Cluster expansion of a lattice gas on the compressed body-centred tetragonal lattice: how to share the energy among clusters

The infinite compressed body-centred tetragonal lattice consists of the integer points (x, y, z) with all three coordinates even or all odd, with metric R² = 2x² + 2y² + z². Each site has an occupation n = 0 or 1, and H = Σ V nᵢnⱼ + Σ W nᵢnⱼnₖ − Σ μ nᵢ, counting each pair once, with couplings labelled by symmetry class. W acts on every image of the triangle (0,0,0), (1,1,1), (0,0,2) (4 per site).

class | R² | example | pairs per site
1 | 4 | (0,0,0) to (0,0,2) | 1
2 | 5 | (0,0,0) to (1,1,1) | 4
3 | 8 | (0,0,0) to (2,0,0) | 2

Bound the ground-state energy per site, E₀, for (V₁, V₂, V₃, W, μ) = (−8, 2, 7, 3, 7), (4, 2, −1, 1, 19) and (4, 3, 2, −1, 9).

With spatial averages θ = ⟨n⟩, P = ⟨nᵢnⱼ⟩ and T = ⟨nᵢnⱼnₖ⟩, the energy per site is E = V₁P₁ + 4V₂P₂ + 2V₃P₃ + 4WT − μθ. If a cluster's energy ε averages to E over its symmetry images, then E₀ ≥ min ε. Equal shares divide each coefficient by the number of such terms in the cluster. Optimized shares, from a linear program, move weight between terms that are congruent under the lattice's symmetries. Consistent marginals also allow differences of congruent products that are not in H, which average to zero too. Every bound is checked exactly on all states. The clusters need not be nested, and a site's letter also stands for its value.

sites | cluster | terms in θ, P₁, P₂, P₃, T | states up to symmetry
6 | a (1,1,−1), b (0,0,0), c (2,0,0), d (0,2,0), e (2,2,0), f (1,1,1) | 6, 1, 8, 4, 4 | 18
8 | a (1,−1,−1), b (1,1,−1), c (0,0,0), d (2,0,0), e (1,−1,1), f (1,1,1), g (0,0,2), k (2,0,2) | 8, 4, 12, 4, 8 | 55
11 | a (1,1,−1), b (0,0,0), c (2,0,0), d (0,2,0), e (2,2,0), f (1,1,1), g (0,0,2), k (2,0,2), l (0,2,2), m (2,2,2), o (1,1,3) | 11, 6, 16, 8, 12 | 246
13 | a (0,0,0), b (2,0,0), c (0,2,0), d (2,2,0), e (1,−1,1), f (−1,1,1), g (1,1,1), k (3,1,1), l (1,3,1), m (0,0,2), o (2,0,2), p (0,2,2), r (2,2,2) | 13, 4, 24, 12, 12 | 708

The 6-site cluster can be checked by hand. The table below lists its states up to symmetry, with their sums of the terms in θ, P₁, P₂, P₃, T, and their energies.
For (−8, 2, 7, 3, 7), equal shares for (θ, P₁, P₂, P₃, T) are (−7/6, −8, 1, 7/2, 3), which gives ε₁ ≥ −31/3. Adding (8/3)(a + f) − (4/3)(b + c + d + e), which averages to 0, gives ε₁′ ≥ −5.
For (4, 2, −1, 1, 19), equal shares are (−19/6, 4, 1, −1/2, 1), which gives ε₂ ≥ −44/3. Adding −(23/6)(a + f) + (23/12)(b + c + d + e), which averages to 0, gives ε₂′ ≥ −10.
For (4, 3, 2, −1, 9), equal shares are (−3/2, 4, 3/2, 1, −1), which gives ε₃ ≥ −3. Adding −(3/4)(a + f) + (3/8)(b + c + d + e), which averages to 0, gives ε₃′ ≥ −9/4.

abcdef | sums of its terms | 6ε₁ | 2ε₁′ | 6ε₂ | 4ε₂′ | 2ε₃ | 8ε₃′
000000 | 0, 0, 0, 0, 0 | 0 | 0 | 0 | 0 | 0 | 0
000001 | 1, 0, 0, 0, 0 | −7 | 3 | −19 | −28 | −3 | −18
000010 | 1, 0, 0, 0, 0 | −7 | −5 | −19 | −5 | −3 | −9
000011 | 2, 0, 1, 0, 0 | −8 | 0 | −32 | −29 | −3 | −15
000110 | 2, 0, 0, 1, 0 | 7 | −3 | −41 | −12 | −4 | −10
000111 | 3, 0, 2, 1, 0 | 12 | 4 | −48 | −32 | −1 | −4
001100 | 2, 0, 0, 0, 0 | −14 | −10 | −38 | −10 | −6 | −18
001101 | 3, 0, 2, 0, 0 | −9 | −3 | −45 | −30 | −3 | −12
001110 | 3, 0, 0, 2, 0 | 21 | −1 | −63 | −19 | −5 | −11
001111 | 4, 0, 3, 2, 0 | 32 | 8 | −64 | −35 | 1 | 7
011110 | 4, 0, 0, 4, 0 | 56 | 8 | −88 | −28 | −4 | −4
011111 | 5, 0, 4, 4, 0 | 73 | 19 | −83 | −40 | 5 | 26
100001 | 2, 1, 0, 0, 0 | −62 | −10 | −14 | −40 | 2 | −4
100011 | 3, 1, 2, 0, 1 | −39 | −5 | −15 | −33 | 3 | 3
100111 | 4, 1, 4, 1, 2 | 5 | 7 | −19 | −28 | 6 | 18
101101 | 4, 1, 4, 0, 2 | −16 | 0 | −16 | −26 | 4 | 10
101111 | 5, 1, 6, 2, 3 | 49 | 19 | −23 | −23 | 9 | 33
111111 | 6, 1, 8, 4, 4 | 114 | 38 | −30 | −20 | 14 | 56

For (−8, 2, 7, 3, 7), take particles only at (0,0,0), with periods (0,0,2), (2,2,0), (2,−2,0) (4-site cell, space group P4/mmm). Its moments (θ, P₁, P₂, P₃, T) are (1/4, 1/4, 0, 0, 0), so E₀ ≤ −15/4. The table gives a lowest state of each cluster under equal shares, and its lower bounds. Gaps, in brackets, are relative to the ordering energy (a uniformly random configuration’s energy minus this one’s), 3/2 + 15/4 = 21/4. Consistent marginals gain nothing over optimized shares on these clusters.

sites | lowest state | equal | optimized
6 | 100001 | −31/3 (125%) | −5 (24%)
8 | 01000101 | −95/24 (4.0%) | −15/4
11 | 00110001100 | −172/33 (28%) | −5 (24%)
13 | 0110000000110 | −80/13 (46%) | −15/4

So E₀ = −15/4. On 6 sites equal shares pick 100001, which, averaged over the cluster's symmetries, gives ⟨b⟩ = 0 but ⟨a⟩ = 1, although these are congruent.

For (4, 2, −1, 1, 19), take vacancies only where z ≡ 0 mod 3 (3-site cell, space group I4/mmm). Its moments are (2/3, 1/3, 1/3, 2/3, 0), so E₀ ≤ −10. Gaps, in brackets, are relative to the ordering energy, −13/2 + 10 = 7/2. Consistent marginals gain nothing over optimized shares on these clusters.

sites | lowest state | equal | optimized
6 | 011110 | −44/3 (133%) | −10
8 | 11001111 | −133/12 (31%) | −10
11 | 01111011110 | −434/33 (90%) | −10
13 | 0000111111111 | −409/39 (14%) | −10

So E₀ = −10.

For (4, 3, 2, −1, 9), take particles only where x + y + z ≡ 0 mod 4 (4-site cell, space group I4/mmm). Its moments are (1/4, 0, 0, 0, 0), so E₀ ≤ −9/4. Gaps, in brackets, are relative to the ordering energy, 9/4. Consistent marginals gain nothing over optimized shares on these clusters.

sites | lowest state | equal | optimized
6 | 001100 | −3 (33%) | −9/4
8 | 11000011 | −5/2 (11%) | −9/4
11 | 00110010010 | −36/11 (45%) | −9/4
13 | 0000110110000 | −36/13 (23%) | −9/4

So E₀ = −9/4.

The linear programs for the two largest clusters took 0.1 s on 11 sites and 0.3 s on 13 sites.